Onsager's bound for 20 ions in an anisotropic harmonic trap

20 classical point ions move in three dimensions, each of charge q = 1. A pair at distance r has the energy qq′/r, and the trap gives each particle (x² + y² + 2z²)/2. Enclose the lowest energy E₀.

Bounds are rounded outwards (lower ones down, upper ones up), and the balanced spring constants down. Gaps come from the printed bounds.

Onsager's idea is to smear each charge over a ball of radius a. By Newton's theorem that can only lower the repulsions, and it adds the self-energy 3q²/(5a). The result is a charged fluid, whose energy is convex in its density, so it can't lie below the fluid's equilibrium.

The fluid. A uniform ellipsoid with charge Q = 20 cancels the trap if its semi-axes have the product 3Q/4 = 15 and its depolarizing factors are 1/4, 1/4 and 1/2. The semi-axes X, Y, Z = 3.0085, 3.0085, 1.6573 balance spring constants of 0.9999, 0.9999, 1.9999, just below the true ones, which keeps the bound valid. Its energy is 0.9Q² R_F(X², Y², Z²) = 360 × 0.393246 ≈ 141.569, with Carlson's elliptic integral.

Smearing also raises a particle's trap energy by (2/5)qa². The two costs are least at a³ = (3/4)q, when the ball has the fluid's density, and then total 0.9q²/a. So a = 0.9086, and with the unrounded a each particle costs 0.99058. Subtracting 19.812 gives E₀ ≥ 121.757.

The best of 300 numerical descents gives 121.757 ≤ E₀ ≤ 122.238. Smearing adds 3.302 to each of its second moments Σqx², which the table compares with the fluid's.
axis | fluid's edge | farthest particle | fluid's moment | crystal's | smeared crystal's
x | 3.01 | 2.30 | 36.20 | 32.94 | 36.24
y | 3.01 | 2.30 | 36.20 | 32.94 | 36.24
z | 1.66 | 0.89 | 10.99 | 7.804 | 11.11

Overlapping balls account for 11.5% of the gap (uncertified, from unrounded values): 52 pairs within 1.82, the closest at 1.43. The rest is the smeared crystal's energy above the fluid's. Relative to the correlation energy, 19.33, by which the crystal undercuts the 141.569 of the fluid, the gap is 2.5%. Other shapes, each at its best size, do no better:
smearing | lower bound | gap
hollow spheres | 120.76 | 7.6%
Gaussian clouds | 121.08 | 6.0%

By the virial theorem the trap holds a third of E₀, so in any ground state its energy is between 40.585 and 40.746.